Bounds on the addition energy of a triangular bipyramid in the Hubbard model

The five sites have one orbital each, and the nine bonds are 1–2–3–4, 1–3, 1–4, 1–5, 2–4, 2–5 and 3–5. The Hamiltonian is H = −t Σ hᵢⱼ + U Σ nᵢ↑nᵢ↓, where hᵢⱼ = Σσ (c†ᵢσ cⱼσ + h.c.) hops along a bond. Here t = −1 and U = 6, so energies are in units of |t|.

E(N) is the lowest energy of this finite lattice model with N electrons and any spin. We bound Δ = E(5) + E(3) − 2E(4).

Bounds are rounded outwards (lower ones down, upper ones up). Differences and percentages come from the printed numbers.

The one-electron levels are −1.646, −1 (twice), 0 and 3.646, so four free electrons leave an open shell, with two in the two orbitals at −1.

energy | N = 3 | N = 4 | N = 5 | second difference
free electrons | −4.292 | −5.292 | −6.292 | 0.000
least interaction energy | 0 | 0 | 0 | 0
best determinant found (upper bounds) | −3.645 | −3.645 | −1.932 | 1.713
numerical eigenvector (upper bounds) | −3.645 | −3.912 | −2.252 | 1.927

The numerical eigenvectors have spins 3/2, 1 and 1/2. To prove Δ > 0, lower bounds on E(3) and E(5) must add up to more than 2×(−3.912) = −7.824. For each N we minimize ⟨H⟩ over moments for which ⟨A†B⟩ is a positive semidefinite matrix and ⟨A†(Σnᵢ − N)⟩ = 0, averaging over the 12 permutations of the sites that preserve H, and verify the dual solution in interval arithmetic. For N = 3 and 5 every multiplet has a member with total Sᶻ = ½, so that is fixed too. Operators that lead to an impossible sector are set to annihilate the state. Rung 0 draws A and B from 1, cᵢσ, nᵢ, nᵢ↑nᵢ↓, cᵢ↑cᵢ↓ and the spins Sᵢ, and each later rung adds a family, all together with adjoints, spin-rotated images and i ↔ j.

rung | added | most moments | seconds | E(3) ≥ | E(4) ≥ | E(5) ≥ | Δ ≥ | Δ ≤
0 | – | 39 | 0.1 | −4.292 | −5.292 | −5.745 | −2.213 | 4.687
1 | nᵢ↓cᵢ↑ on the 5 sites | 53 | 0.1 | −3.955 | −4.585 | −3.321 | 0.548 | 3.273
2 | Sᶻᵢcⱼ↑ + S⁻ᵢcⱼ↓ on the 9 bonds | 109 | 0.3 | −3.792 | −4.028 | −2.457 | 1.575 | 2.159
3 | Sᶻᵢcₖ↑ + S⁻ᵢcₖ↓ on the one pair i, k two bonds apart | 118 | 0.3 | −3.717 | −3.999 | −2.311 | 1.796 | 2.101
4 | nᵢcⱼ↑ on the 9 bonds | 176 | 0.6 | −3.663 | −3.954 | −2.291 | 1.870 | 2.011
5 | c†ᵢσ cⱼσ′ and cᵢσ cⱼσ′ on the 9 bonds | 196 | 0.8 | −3.651 | −3.954 | −2.279 | 1.894 | 2.011
6 | three-site density matrices, ρ ⪰ 0 on the 10 connected triples | 333 | 1.4 | −3.646 | −3.914 | −2.255 | 1.923 | 1.931

Rung 1 is the first to prove Δ > 0. By the last, four electrons are favoured over both 3 and 5 for every chemical potential between −3.912 + 3.646 = −0.266 and −2.255 + 3.912 = 1.657. Rung 3 shows that the determinants' 1.713 is too low. The last brackets on the three energies are 0.001, 0.002 and 0.003 wide, which makes that on Δ 0.008 wide, or 0.42% of the trial states' |Δ|.

Rung 6 gives these bounds when it is told less about the sector.

rung 6 with | E(3) ≥ | E(4) ≥ | E(5) ≥ | Δ ≥ | Δ ≤
no condition on Sᶻ | −3.646 | −3.914 | −2.301 | 1.877 | 1.931
only ⟨Σnᵢ⟩ = N | −3.650 | −3.914 | −2.303 | 1.871 | 1.931

These are some of the last rung's uncertified moments, with the symmetry-averaged trial states' in brackets.

moment | N = 3 | N = 4 | N = 5
⟨n₁⟩ | 0.770 (0.770) | 0.813 (0.813) | 0.965 (0.962)
⟨n₄⟩ | 0.345 (0.344) | 0.780 (0.780) | 1.053 (1.057)
Σ⟨nᵢ↑nᵢ↓⟩ | 0.000 (0.000) | 0.089 (0.089) | 0.269 (0.269)

Around other electron numbers, rung 6 gives:

N | E(N) ≥ | E(N) ≤ | Δ ≥ | trial Δ | Δ ≤
2 | −2.668 | −2.667 | – | – | –
3 | −3.646 | −3.645 | 0.708 | 0.711 | 0.713
4 | −3.914 | −3.912 | 1.923 | 1.927 | 1.931
5 | −2.255 | −2.252 | 2.306 | 2.339 | 2.345
6 | 1.716 | 1.747 | 0.296 | 0.300 | 0.362
7 | 6.045 | 6.046 | 1.118 | 1.150 | 1.152
8 | 11.494 | 11.495 | – | – | –